Entropy of multiple bonds with restricted valence on the square lattice

Each edge of the infinite square lattice has a bond order from 0 to 3, and the four orders at a vertex must sum to 3, 4, 5, 6, 7 or 8. All such assignments have weight 1. Bound κ = lim Z^(1/N), where Z sums these weights on a rectangle of N vertices, with the outgoing edges free. The entropy per vertex is ln κ.

Bounds are rounded outwards (lower ones down, upper ones up), and the gaps between them come from the printed numbers.

Let λₙ and μₙ be the growth factors of Z per row on an open strip and on a cylinder, with rows of n vertices. Building Z column by column instead uses a matrix S that is symmetric, because the weights are mirror symmetric. Rayleigh's principle for S, with half of a strip as trial vector, gives κ^(n−m) ≥ λₙ/λₘ for even m < n, and tr Sⁿ gives κⁿ ≤ μₙ for even n (Calkin–Wilf).

Each growth factor is the top eigenvalue of a transfer matrix T, in which a row stands for the n edges that lead to the next. Rows equivalent under spatial symmetry form one class. Entry (i, j) sums the weights of all rows of class j that can follow one of class i. Rows that are forbidden, or that nothing can follow, are left out.

With no vertices a row is one free edge, so λ₀ = 4.
Strip of 1, on 0, 1, 2, 3: T = [10 13 15 15; 13 15 15 13; 15 15 13 10; 15 13 10 6] maps (55, 59, 56, 47) to (2862, 3051, 2908, 2434), so 3051/59 ≤ λ₁ ≤ 2862/55. Numerically, λ₁ ≈ 51.866.
Strip of 2, on 00, 01, 02, 03, 11, 12, 13, 22, 23, 33: T = [30 72 78 72 45 100 96 57 112 57; 36 84 86 77 50 105 96 56 105 50; 39 86 86 76 48 96 86 48 86 39; 36 77 76 67 40 77 66 36 60 24; 45 100 96 80 57 112 96 57 100 45; 50 105 96 77 56 105 86 50 84 36; 48 96 86 66 48 86 66 39 60 23; 57 112 96 72 57 100 78 45 72 30; 56 105 86 60 50 84 60 36 53 20; 57 100 78 48 45 72 46 30 40 14] maps (35, 37, 34, 28, 39, 37, 31, 36, 31, 27) to (23876, 24880, 23136, 18828, 26489, 25166, 20989, 24422, 20846, 18234), so 18828/28 ≤ λ₂ ≤ 23876/35. Numerically, λ₂ ≈ 676.94.
Cylinder of 2, joined both ways round, on 00, 01, 02, 03, 11, 12, 13, 22, 23, 33: T = [10 20 20 18 13 26 24 15 28 15; 10 23 22 19 13 27 24 14 27 13; 10 22 22 18 12 24 22 12 22 10; 9 19 18 15 10 19 16 9 15 6; 13 26 24 20 15 28 24 15 26 13; 13 27 24 19 14 27 22 13 23 10; 12 24 22 16 12 22 18 10 16 6; 15 28 24 18 15 26 20 13 20 10; 14 27 22 15 13 23 16 10 16 6; 15 26 20 12 13 20 12 10 12 6] maps (41, 42, 38, 30, 45, 42, 35, 42, 36, 33) to (7200, 7330, 6654, 5225, 7823, 7387, 6104, 7306, 6299, 5722), so 5722/33 ≤ μ₂ ≤ 7387/42. Numerically, μ₂ ≈ 174.74.

Each eigenvalue lies between a Rayleigh quotient and the largest ratio (Tv)ᵢ/vᵢ of a positive vector (Collatz–Wielandt), and what follows uses those enclosures unrounded, or the exact values. The table takes the best m, and gives the least gap so far in ln κ over the entropy, Δ ≈ 2.57 per vertex. The time at n = 5 includes finding μ₅.
n | m | κ ≥ | κ ≤ | gap/Δ | time
1 | 0 | 12.9666 | – | – | <0.01 s
2 | 0 | 13.0090 | 13.2188 | 0.62% | <0.01 s
3 | 2 | 13.0488 | – | 0.50% | <0.01 s
4 | 2 | 13.0490 | 13.0519 | 0.0086% | 0.02 s
5 | 4 | 13.0492 | – | 0.0081% | 0.06 s
6 | 4 | 13.049212 | 13.049279 | 0.00020% | 0.3 s
7 | 6 | 13.049214 | – | 0.00019% | 0.2 s
8 | 6 | 13.0492143 | 13.0492163 | 6.0×10⁻⁶% | 6 s
9 | 8 | 13.0492144 | – | 5.7×10⁻⁶% | 5 s

Parity matters here: λ₂/λ₁ = 13.0517 exceeds κ and μ₃^(1/3) = 13.029 is below κ.

Altogether 13.0492144 ≤ κ ≤ 13.0492163, so 2.56872793 ≤ ln κ ≤ 2.56872808. With activities exp(∓0.001/2) for state 3, μ₈ gives κ ≤ 13.0467006 and κ ≤ 13.0517332. By convexity, with κ ≥ 13.0492144, its share ρ of the edges obeys 0.19265 ≤ ρ ≤ 0.19301.